Three qubits on a chain with YY coupling, and one mode with rotating-wave coupling

With Pauli matrices X, Y, Z and an untruncated oscillator a, in units of a's quantum,
H = 0.25(Z₁ + Z₂ + Z₃) + Y₁Y₂ + Y₂Y₃ + a†a + [(0.4(X₁ + X₂ + X₃) − 0.4i(Y₁ + Y₂ + Y₃))a† + h.c.].
Bound the ground energy E from below, by sums of squares and by constraints on the ground state's moments.

Bounds are rounded outwards (lower ones down, upper ones up). Gaps and percentages come from the printed numbers.

H is real and commutes with Z₁Z₂Z₃(−1)^(a†a) and the relabelling (3 → 1, 1 → 3). A Ritz state with up to 10 quanta gives E ≤ −2.44468496, which is S ≈ 0.352 below the uncoupled level at −2.093. Dropping the square A†A with A = 0.4(X₁ + X₂ + X₃) − 0.4i(Y₁ + Y₂ + Y₃) + a leaves −0.96 − 0.07(Z₁ + Z₂ + Z₃) − 0.32(X₁X₂ + X₁X₃ + Y₁Y₃ + X₂X₃) + 0.68(Y₁Y₂ + Y₂Y₃), so E ≥ −2.8516, a gap of 1.2 S.

Any other squares A†A may be dropped too, if what remains acts on the qubits alone. Letting A combine a, a† and qubit operators of the same symmetry gives −2.4640, closing 95% of that gap. Further terms in A, the best pair first, with the runners-up in brackets:
Z₁Z₃a and Z₁Z₃a†: −2.4498, 99% closed (in their place, the pair with Y₁Y₃a would reach about −2.4509 and that with X₁Z₂X₃a −2.4561).
X₁Z₂X₃a and X₁Z₂X₃a†: −2.4465, 99.6% closed (in their place, the pair with Y₁Z₂Y₃a would reach about −2.4465 and that with (Z₁a + Z₃a) −2.4467).

Pruned and rounded, such a certificate is H = R + Σ Qᵢⱼvᵢ†vⱼ, with Q positive semidefinite and given by its lower triangle:
v = (X₁ + X₃, i(Y₁ + Y₃), X₂, iY₂, i(Y₁Z₂ + Z₂Y₃), X₁Z₃ + Z₁X₃, i(Y₁Z₃ + Z₁Y₃), a, a†, Z₁Z₃a, Z₁Z₃a†),
Q = [0.128; −0.092, 0.166; 0.112, −0.02, 0.427; −0.108, 0.173, −0.087, 0.196; 0.05, −0.002, 0.212, −0.035, 0.108; 0.022, −0.039, −0.011, −0.039, −0.007, 0.014; −0.074, −0.007, −0.092, 0.004, −0.045, −0.003, 0.091; 0.26, −0.324, 0.218, −0.364, 0.093, 0.069, −0.056, 0.755; 0.036, 0.06, 0.182, 0.036, 0.093, −0.018, −0.073, −0.024, 0.121; −0.033, −0.022, 0.033, −0.028, 0.018, −0.009, 0.069, 0.039, −0.025, 0.102; −0.016, −0.029, −0.033, −0.028, −0.018, 0.007, 0.035, 0.025, −0.039, 0.024, 0.022].
Expanding reproduces H's terms with oscillators, for example:
X₁a: 0.26 + 0.036 + 0.069 + 0.035 = 0.4
iY₁a: 0.324 + 0.06 + 0.009 + 0.007 = 0.4
X₂a: 0.218 + 0.182 = 0.4
iY₂a: 0.364 + 0.036 = 0.4
a†a: 0.755 + 0.121 + 0.102 + 0.022 = 1
iY₁Z₂a: −0.093 + 0.093 = 0
X₁Z₃a: −0.022 − 0.029 + 0.069 − 0.018 = 0
iY₁Z₃a: 0.033 − 0.016 + 0.056 − 0.073 = 0
X₁Z₂Z₃a: 0.018 − 0.018 = 0
Z₁X₂Z₃a: 0.033 − 0.033 = 0
What remains is R = −1.78 + 0.03(Z₁ + Z₃) + 0.084Z₂ − 0.224(X₁X₂ + X₂X₃) + 0.23(Y₁Y₂ + Y₂Y₃) + 0.19(Z₁Z₂ + Z₂Z₃) − 0.282X₁X₃ − 0.28Y₁Y₃ − 0.374Z₁Z₃ + 0.022(X₁X₂Z₃ + Z₁X₂X₃) + 0.028(X₁Z₂X₃ − Z₁Z₂Z₃) − 0.008(Y₁Y₂Z₃ − Y₁Z₂Y₃ + Z₁Y₂Y₃), whose lowest eigenvalue gives E ≥ −2.542. This short version closes 76% of the first gap.

Allowing every A that is linear in the oscillator is the same as minimizing ⟨H⟩ over moments of degree 2 with all ⟨A†A⟩ ≥ 0, and gives −2.44468575. An eigenstate also has ⟨[H, O]⟩ = 0.
A ground state has ⟨O†[H, O]⟩ ≥ 0 as well, since O cannot lower its energy. One case limits the fourth moment:
O = a²: ⟨0.8(X₁a†²a + X₂a†²a + X₃a†²a) − 0.8i(Y₁a†²a + Y₂a†²a + Y₃a†²a) + 2a†²a²⟩ ≤ 0.

In the table O runs over the products whose commutator fits the degree, and ⟨Oᵢ†[H, Oⱼ]⟩ is a positive matrix. A row keeps the bound from a subset of its constraints if that came out higher.
constraints | moments | lower bound | gap/S | time
degree 2: squares | 67 | −2.44468575 | 2.2e-6 | 20 ms
and [H, O] | 67 | −2.44468523 | 7.7e-7 | 30 ms
and O†[H, O] | 67 | −2.44468523* | 7.7e-7 | 0.1 s
degree 4: squares alone | 161 | −2.44468575 | 2.2e-6 | 60 ms
and O†[H, O] for O = a² | 161 | −2.44468572 | 2.2e-6 | 80 ms
and [H, O] | 161 | −2.44468498 | 5.7e-8 | 90 ms
and O†[H, O] | 161 | −2.44468498* | 5.7e-8 | 2 s
*Proved, but the solver was too inaccurate to tell whether these constraints give more.
Squares of degree 4 alone gain nothing, as their quartic terms cannot cancel. The solver's residuals are bounded with the ground state's ‖aᵏψ‖ ≤ 2.4ᵏ, which follows from taking those powers for O. Maximizing ⟨H⟩ under the last row's constraints gives E ≤ −2.4415 with no trial state.

With ⟨H⟩ held below the Ritz bound, the sixth row encloses these moments of the equal mixture of ground states:
moment | first row's optimum (uncertified) | proved
⟨Z₁⟩ | −0.076 | [−0.0758, −0.0757]
⟨Z₂⟩ | −0.177 | [−0.1769, −0.1768]
⟨Y₁Y₂⟩ | −0.820 | [−0.8204, −0.8203]
⟨X₁a⟩ | −0.375 | [−0.3749, −0.3748]
⟨iY₁a⟩ | −0.341 | [−0.3406, −0.3405]
⟨X₂a⟩ | −0.324 | [−0.3242, −0.3241]
⟨iY₂a⟩ | 0.335 | [0.3353, 0.3354]
⟨a²⟩ | 0.291 | [0.2912, 0.2913]
⟨a†a⟩ | 0.414 | [0.4138, 0.4139]